Ising model on the fcc lattice, with J₁, J₂, J₃, J₅ and J₇

The infinite fcc lattice consists of the integer points (x, y, z) with x + y + z even, with metric R² = x² + y² + z². Each site has a spin σ = ±1, and H = Σ J σᵢσⱼ, counting each pair once, with couplings labelled by symmetry class.

class | R² | example | pairs per site
1 | 2 | (0,0,0) to (1,1,0) | 6
2 | 4 | (0,0,0) to (2,0,0) | 3
3 | 6 | (0,0,0) to (2,1,1) | 12
5 | 10 | (0,0,0) to (3,1,0) | 12
7 | 14 | (0,0,0) to (3,2,1) | 24

Bound the ground-state energy per site, E₀, for (J₁, J₂, J₃, J₅, J₇) = (−10, −5, 2, 1, 1), (−12, 4, 3, 12, 2), (−3, 1, 1, −1, 1), (3, 1, −1, 1, −1), (3, 1, 1, 1, 1), (−12, 8, 7, 8, −6) and (−3, −1, 1, 1, −1).

With spatial averages C = ⟨σᵢσⱼ⟩, the energy per site is E = 6J₁C₁ + 3J₂C₂ + 12J₃C₃ + 12J₅C₅ + 24J₇C₇. An inequality that holds in every state of a small cluster can be averaged over all the cluster's symmetry images. That makes it a linear constraint on these moments in any configuration, periodic or not. Below, a, b, c, … are the values on a cluster's sites, in order, and brackets give the classes of their pairs. Each step adds a constraint that the last optimum violates, and minimizes E again. The steps were picked from a wider search, with the final certificate known.

For (−10, −5, 2, 1, 1), E = −60C₁ − 15C₂ + 24C₃ + 12C₅ + 24C₇. Term by term, E ≥ −135 at the moments (C₁, C₂, C₃, C₅, C₇) = (1, 1, −1, −1, −1).
On the triangle a (0,0,0), b (1,1,0), c (−1,0,1) [ab, ac in class 1; bc in 3], ⟨(b+c−a)²⟩ = 3 − 4C₁ + 2C₃ ≥ 1, as the sum is odd, so L₁ = 1 − 2C₁ + C₃ ≥ 0. It was −2 at the last optimum; now linear programming gives E ≥ −87 at (1, 1, 1, −1, −1).
On the triangle a (−2,0,0), b (0,0,0), c (1,1,0) [bc in 1; ab in 2; ac in 5], (a−b+c)² ≥ 1 gives L₂ = 1 − C₁ − C₂ + C₅ ≥ 0. It was −2; now E ≥ −63 at (1, 1, 1, 1, −1).
On (1,3,0), (3,0,1), (0,1,3) [all pairs in class 7], (a+b+c)² ≥ 1 gives L₃ = 1 + 3C₇ ≥ 0. It was −2; now E ≥ −47 at (1, 1, 1, 1, −1/3).
On (0,0,0), (3,1,0), (0,−1,1) [ac in 1; ab in 5; bc in 7], (b+c−a)² ≥ 1 gives L₄ = 1 − C₁ − C₅ + C₇ ≥ 0. It was −4/3, but (1/3, 1, −1/3, 1/3, −1/3) still reaches −47.
On (0,0,0), (2,0,0), (0,1,1) [ac in 1; ab in 2; bc in 3], (b+c−a)² ≥ 1 gives L₅ = 1 − C₁ − C₂ + C₃ ≥ 0. It was −2/3; now E ≥ −137/3 at (5/9, 5/9, 1/9, 1/9, −1/3).
The certificate is E + 137/3 = 22L₁ + 13L₂ + (23/3)L₃ + L₄ + 2L₅, in which no term is negative. From above, a search of periodic cells suggests σ = −1 only where z ≡ 0, 1, 2 mod 6 (6-site cell). Per cell 8 of 36, 4 of 18, 32 of 72, 32 of 72 and 96 of 144 pairs are antiparallel, which matches the optimum, so E₀ = −137/3.
Relative to the ordering energy (a uniformly random configuration’s energy minus this one’s), 137/3, the gap went 196%, 91%, 38%, 2.9%, 2.9%, 0, and dropping one constraint reopens it to 95% (L₁), 55% (L₂), 34% (L₃), 2.9% (L₄) or 2.9% (L₅). For general couplings the multipliers are 2J₂ + 4J₃ + 4J₅ − 2J₁ on L₁, 4J₅ − 2J₁ − J₂ − 8J₃ on L₂, (2J₁ + J₂ + 8J₃ + 8J₅ + 24J₇)/3 on L₃, −2J₁ − J₂ − 8J₃ − 8J₅ on L₄ and 2J₁ − 2J₂ + 8J₃ − 4J₅ on L₅. Varying J₃ alone, the proof holds for 7/4 ≤ J₃ ≤ 17/8.

For (−12, 4, 3, 12, 2), E = −72C₁ + 12C₂ + 36C₃ + 144C₅ + 48C₇. With L₁ to L₅, E ≥ −208 at (1, −1, 1, −1, −1/3).
On (0,0,0), (1,3,0), (3,0,1) [ab, ac in 5; bc in 7], (a+b+c)² ≥ 1 gives L₆ = 1 + 2C₅ + C₇ ≥ 0. It was −4/3; now E ≥ −144 at (1, −1, 1, −1, 1).
On (0,0,0), (3,1,0), (0,2,0) [ac in 2; ab, bc in 5], (a+b+c)² ≥ 1 gives L₇ = 1 + C₂ + 2C₅ ≥ 0. It was −2; now E ≥ −552/5 at (1/5, 1/5, −3/5, −3/5, 1/5).
On (0,0,0), (3,1,0), (1,2,1) [ac, bc in 3; ab in 5], (a+b+c)² ≥ 1 gives L₈ = 1 + 2C₃ + C₅ ≥ 0. It was −4/5; now E ≥ −1416/13 at (5/13, 1/13, −3/13, −7/13, 1/13).
On a (2,1,−1), b (0,0,0), c (1,1,0), d (0,2,0), e (2,1,1) [ac, bc, cd, ce in 1; ae, bd in 2; ab, ad, be, de in 3], ⟨(a+b−c+d+e)²⟩ = 5 − 8C₁ + 4C₂ + 8C₃ ≥ 1, so L₉ = 1 − 2C₁ + C₂ + 2C₃ ≥ 0. It was −2/13; now E ≥ −108 at (1/2, 0, 0, −1/2, 0).
The certificate is E + 108 = 24L₁ + 12L₂ + 48L₆ + 18L₇ + 6L₉. Take σ = −1 only where x + y − z ≡ 0, 2 mod 8 (4-site cell). Per cell 6 of 24, 6 of 12, 24 of 48, 36 of 48 and 48 of 96 pairs are antiparallel, which matches the optimum, so E₀ = −108.
Relative to the ordering energy, 108, the gap went 93%, 33%, 2.2%, 0.85%, 0, and dropping one constraint reopens it to 7.4% (L₁), 11% (L₂), 17% (L₆), 33% (L₇) or 0.85% (L₉). For general couplings the multipliers are 3J₂ + 24J₇ − 9J₁ − 24J₃ − 6J₅ on L₁, 3J₁ − 3J₂ + 12J₃ + 6J₅ − 24J₇ on L₂, 24J₇ on L₆, (3J₂ + 6J₅ − 3J₁ − 12J₃ − 24J₇)/2 on L₇ and (9J₁ − 3J₂ + 36J₃ + 6J₅ − 24J₇)/2 on L₉. Varying J₅ alone, the proof holds for 10 ≤ J₅ ≤ 16.

For (−3, 1, 1, −1, 1), E = −18C₁ + 3C₂ + 12C₃ − 12C₅ + 24C₇. With L₁ to L₉, E ≥ −25 at (−1/3, 1/3, −1, 1, −1/3).
On (1,2,−1), (0,0,0), (2,1,1) [all pairs in class 3], (a+b+c)² ≥ 1 gives L₁₀ = 1 + 3C₃ ≥ 0. It was −2; now E ≥ −21 at (1/3, 1/3, −1/3, 1/3, −1/3).
The certificate is E + 21 = 4L₃ + 12L₄ + 3L₉ + 2L₁₀. Take σ = −1 only where z ≡ 0, 1 mod 4 (4-site cell). Per cell 8 of 24, 4 of 12, 32 of 48, 16 of 48 and 64 of 96 pairs are antiparallel, which matches the optimum, so E₀ = −21.
Relative to the ordering energy, 21, the gap went 19%, 0, and dropping one constraint reopens it to 38% (L₃), 38% (L₄), 19% (L₉) or 19% (L₁₀). The simpler choice of σ = +1 only where z ≡ 0 mod 3 (3-site cell) has moments (1/9, 5/9, −1/3, 5/9, 1/9), so the certificate's nonzero terms are L₃ = 4/3, L₄ = 4/9 and L₉ = 2/3, and it lies 4·(4/3) + 12·(4/9) + 3·(2/3) = 38/3 above the lower bound.

For (3, 1, −1, 1, −1), E = 18C₁ + 3C₂ − 12C₃ + 12C₅ − 24C₇. With L₁ to L₁₀, E ≥ −63 at (−1, 1, 1, −1, 1).
On (0,1,−1), (0,0,0), (3,2,1) [ab in 1; ac, bc in 7], (a+b−c)² ≥ 1 gives L₁₁ = 1 + C₁ − 2C₇ ≥ 0. It was −2; now E ≥ −36 at (−1, 0, 1, −1/2, 0).
On the sites of L₈, (a+b−c)² ≥ 1 gives L₁₂ = 1 − 2C₃ + C₅ ≥ 0. It was −3/2; now E ≥ −27 at (−1, −1, 1/2, 0, 0).
On (0,0,0), (1,1,0), (1,0,1) [all pairs in class 1], (a+b+c)² ≥ 1 gives L₁₃ = 1 + 3C₁ ≥ 0. It was −2; now E ≥ −23 at (−1/3, −1, 1/2, 0, 1/3).
On a (1,0,−1), b (0,0,0), c (2,0,0), d (1,3,0), e (1,0,1) [ab, ac, be, ce in 1; ae, bc in 2; ad, bd, cd, de in 5], ⟨(a+b+c+d+e)²⟩ = 5 + 8C₁ + 4C₂ + 8C₅ ≥ 1, so L₁₄ = 1 + 2C₁ + C₂ + 2C₅ ≥ 0. It was −2/3; now E ≥ −21 at (−1/3, −1, 2/3, 1/3, 1/3).
The certificate is E + 21 = 12L₁₁ + 6L₁₂ + 3L₁₄. Take σ = −1 only where 2x + z ≡ 0, 1 mod 4 (4-site cell, chalcopyrite-like order). Per cell 16 of 24, 4 of 12, 16 of 48, 32 of 48 and 32 of 96 pairs are antiparallel, and the moments are (−1/3, 1/3, 1/3, −1/3, 1/3), so E₀ = −21.
Relative to the ordering energy, 21, the gap went 200%, 71%, 29%, 9.5%, 0, and dropping one constraint reopens it to 76% (L₁₁), 48% (L₁₂) or 9.5% (L₁₄). The simpler choice of σ = −1 only where x + y − z ≡ 0 mod 3 (3-site cell) has moments (1/3, −1/3, 0, −1/3, 1/3), so the certificate's nonzero terms are L₁₁ = 2/3, L₁₂ = 2/3 and L₁₄ = 2/3, and it lies 12·(2/3) + 6·(2/3) + 3·(2/3) = 14 above the lower bound.

For (3, 1, 1, 1, 1), E = 18C₁ + 3C₂ + 12C₃ + 12C₅ + 24C₇. With L₁ to L₁₄, E ≥ −21 at (−1/3, 1/3, −1/3, −1/3, −1/3).
On a (−2,0,0), b (0,0,0), c (1,1,0), d (1,0,1), e (0,1,1) [bc, bd, be, cd, ce, de in 1; ab in 2; ae in 3; ac, ad in 5], ⟨(a+b+c+d+e)²⟩ = 5 + 12C₁ + 2C₂ + 2C₃ + 4C₅ ≥ 1, so L₁₅ = 2 + 6C₁ + C₂ + C₃ + 2C₅ ≥ 0. It was −2/3; now E ≥ −19 at (−1/3, 1, −1/3, −1/3, −1/3).
The certificate is E + 19 = 7L₃ + 3L₆ + 3L₁₀ + 3L₁₅. Take σ = −1 only where y ≡ 0 mod 2 (2-site cell, L1₀ order). Per cell 8 of 12, 0 of 6, 16 of 24, 16 of 24 and 32 of 48 pairs are antiparallel, which matches the optimum, so E₀ = −19.
Relative to the ordering energy, 19, the gap went 11%, 0, and dropping one constraint reopens it to 74% (L₃), 2.1% (L₆) or 11% (L₁₅). Dropping just L₁₀ costs nothing. For general couplings the multipliers are J₂ − 2J₅ + 8J₇ on L₃, 6J₅ − 3J₂ on L₆, 4J₃ − J₂ on L₁₀, 2J₁ − 6J₂ on L₁₃ and 3J₂ on L₁₅. Varying J₂ alone, the proof holds for 0 ≤ J₂ ≤ 1.

For (−12, 8, 7, 8, −6), E = −72C₁ + 24C₂ + 84C₃ + 96C₅ − 144C₇. With L₁ to L₁₅, E ≥ −192 at (1/2, 0, 0, −1/2, 3/4).
On the sites of L₄, (a+b−c)² ≥ 1 gives L₁₆ = 1 − C₁ + C₅ − C₇ ≥ 0. It was −3/4; now E ≥ −1968/13 at (1/13, −3/13, −4/13, −5/13, 7/13).
On (0,0,0), (0,2,0), (3,1,2) [ab in 2; ac, bc in 7], (a+b−c)² ≥ 1 gives L₁₇ = 1 + C₂ − 2C₇ ≥ 0. It was −4/13; now E ≥ −436/3 at (1/9, 1/9, −1/3, −1/3, 5/9).
On (0,0,0), (3,1,0), (1,2,3) [ab in 5; ac, bc in 7], (a+b−c)² ≥ 1 gives L₁₈ = 1 + C₅ − 2C₇ ≥ 0. It was −4/9; now E ≥ −124 at (1/3, 1/3, −1/3, −1/3, 1/3).
On a (0,1,−1), b (1,−1,0), c (−2,0,0), d (0,0,0), e (0,1,1) [ad, bd, de in 1; ae, cd in 2; ab, ac, be, ce in 3; bc in 5], ⟨(a+b+c−d+e)²⟩ = 5 − 6C₁ + 8C₃ + 2C₅ ≥ 1, so L₁₉ = 2 − 3C₁ + 4C₃ + C₅ ≥ 0. It was −2/3; now E ≥ −120 at (3/11, −1/11, −2/11, −5/11, 3/11).
On a (3,2,−1), b (0,0,0), c (2,0,0), d (0,3,1), e (3,1,2), add these lines, whose means follow the arrows:
  −bc → −C₂
  ac + ce → 2C₃
  ae + bd → 2C₅
  −(ab + ad + be + cd + de) → −5C₇
Over 2⁵ states the least sum is −2, so L₂₀ = 2 − C₂ + 2C₃ + 2C₅ − 5C₇ ≥ 0. It was −6/11; now E ≥ −112 at (1/3, −1/3, 0, −1/3, 1/3).
The certificate is E + 112 = 14L₇ + 22L₉ + 28L₁₆ + 8L₁₇ + 20L₂₀. Take σ = −1 only where x + y − z ≡ 0 mod 3 (3-site cell). Per cell 6 of 18, 6 of 9, 18 of 36, 24 of 36 and 24 of 72 pairs are antiparallel, which matches the optimum, so E₀ = −112.
Relative to the ordering energy, 112, the gap went 71%, 35%, 30%, 11%, 7.1%, 0, and dropping one constraint reopens it to 4.7% (L₇), 8.5% (L₉), 4.2% (L₁₆) or 7.1% (L₂₀). Dropping just L₁₇ costs nothing. The simpler choice of σ = +1 everywhere has moments (1, 1, 1, 1, 1), so the certificate's nonzero terms are L₇ = 4 and L₉ = 2, and it lies 14·4 + 22·2 = 100 above the lower bound.

For (−3, −1, 1, 1, −1), E = −18C₁ − 3C₂ + 12C₃ + 12C₅ − 24C₇. With L₁ to L₂₀, E ≥ −21 at (1, 1, 1, 1, 1).
The certificate is E + 21 = (24/5)L₁ + (24/5)L₁₆ + (3/5)L₁₇ + (18/5)L₂₀ + (18/5)(1 − C₁). Take σ = +1 everywhere. Per cell 0 of 6, 0 of 3, 0 of 12, 0 of 12 and 0 of 24 pairs are antiparallel, which matches the optimum, so E₀ = −21.
Relative to the ordering energy, 21, dropping one constraint reopens the gap to 12% (L₁) or 9.5% (L₂₀). Dropping just L₁₆ or L₁₇ costs nothing. As C₂ = 1 + (4/5)L₁ + (4/5)L₁₆ + (3/5)L₁₇ − (2/5)L₂₀ − (12/5)(1 − C₁), and C₂ ≤ 1 always, any configuration within ε of E₀ has 1 − (2/3)ε ≤ C₂ ≤ 1.

The searches whose results were kept took 0.3 s, with candidate clusters and inequalities already listed.